Spectral gap of wires joined as a square antiprism

The wires are BD, CD, CE, DE, DF, EG of length 1; AB, AC, AG, AH, BC, BH, EF, FG, FH, GH of length 2. The Hamiltonian is −d²/dx², with ψ continuous and outgoing slopes that add up to zero at each vertex, so λ₁ = 0. Bound the gap λ₂. Does an extra wire raise it or lower it?

Bounds are rounded outwards (lower ones down, upper ones up). Percentages and ratios come from the printed bounds.

The closed walk AHFEDFGHBDCEGACBA uses every wire once, so the graph can be cut open into a ring of length 26: λ₂ ≥ π²/169 ≥ 0.0584.

From above, take ψ linear on each wire, with A = 9, B = 4, C = −1, D = −4, E = −6, F = −8, G = −3, H = 4.

wire | ℓ | ∫ψ′² | ∫ψ | ∫ψ²
AB | 2 | 25/2 | 13 | 266/3
AC | 2 | 50 | 8 | 146/3
AG | 2 | 72 | 6 | 42
AH | 2 | 25/2 | 13 | 266/3
BC | 2 | 25/2 | 3 | 26/3
BD | 1 | 64 | 0 | 16/3
BH | 2 | 0 | 8 | 32
CD | 1 | 9 | −5/2 | 7
CE | 1 | 25 | −7/2 | 43/3
DE | 1 | 4 | −5 | 76/3
DF | 1 | 16 | −6 | 112/3
EF | 2 | 2 | −14 | 296/3
EG | 1 | 9 | −9/2 | 21
FG | 2 | 25/2 | −11 | 194/3
FH | 2 | 72 | −4 | 32
GH | 2 | 49/2 | 1 | 26/3
all | 26 | 795/2 | 3/2 | 623

With its mean removed, λ₂ ≤ (795/2)/(623 − (3/2)²/26) = 41340/64783 ≤ 0.6382.

On all such functions, ∫ψ′² − 0.63∫ψ² has the diagonal (0.32, 1.03, 1.74, 3.16, 2.45, 1.03, 1.03, 0.32) and the off-diagonals −1.105 for ℓ = 1 and −0.71 for ℓ = 2. Of its pivots 0.320, −0.545, 9.74, 4.12, 2.20, 0.367, 0.327, 0.174, one is negative, so these functions' gap exceeds 0.63. The rest of a general ψ vanishes at the vertices, adds its energy without a cross term, and costs at least π²/4. By Cauchy–Schwarz, 1/λ₂ ≤ 1/0.63 + 4/π², so λ₂ ≥ 0.5018. Dividing the wires into equal elements, the same two arguments give:

length | nodes | lower | upper | width/upper | time
1 | 18 | 0.537 | 0.569 | 5.6% | 1 ms
1/2 | 44 | 0.5419 | 0.5495 | 1.4% | 2 ms
1/4 | 96 | 0.5429 | 0.5449 | 0.37% | 10 ms
1/8 | 200 | 0.54318 | 0.54366 | 0.088% | 30 ms

On a wire of length ℓ, a solution of energy k² is fixed by its end values, which allows an exact count. The number of levels below k² is Σ⌊kℓ/π⌋ plus the number of negative Gaussian pivots of the vertex matrix with diagonal Σ cot kℓ and off-diagonals −1/sin kℓ.

Here every kℓ is below π, so only the pivots count.

k | pivots, A to H | count
0.73706 | 0.388, −1.21, 10.6, 5.41, 2.98, 0.417, 0.061, 0.0046 | 1
0.73707 | 0.388, −1.21, 10.5, 5.41, 2.98, 0.417, 0.060, −0.00075 | 2

The count alone gives 0.543257 ≤ λ₂ ≤ 0.543273, and its lower bound is 9.3 times the first one.

An extra wire adds both a connection and some length. The same count is repeated for four of the 28 pairs of vertices, starting where the trial ψ differs most.

added | ℓ | trial ψ at its vertices | new λ₂ ≥ | new λ₂ ≤ | change of midpoint
AF | 1 | 9, −8 | 0.58080 | 0.58081 | +6.9%
AF | 3 | 9, −8 | 0.57177 | 0.57178 | +5.2%
AF | 8 | 9, −8 | 0.16852 | 0.16853 | −69%
EH | 1 | −6, 4 | 0.54537 | 0.54538 | +0.39%
EH | 3 | −6, 4 | 0.52332 | 0.52333 | −3.7%
EH | 8 | −6, 4 | 0.16875 | 0.16876 | −69%
BC | 1 | 4, −1 | 0.53288 | 0.53289 | −1.9%
BC | 3 | 4, −1 | 0.44576 | 0.44577 | −18%
BC | 8 | 4, −1 | 0.15786 | 0.15787 | −71%
DE | 1 | −4, −6 | 0.52999 | 0.53000 | −2.4%
DE | 3 | −4, −6 | 0.45155 | 0.45156 | −17%
DE | 8 | −4, −6 | 0.15811 | 0.15812 | −71%

Among these, the largest rise is 6.9%, for AF of length 1, and the largest fall is 71%, for BC of length 8.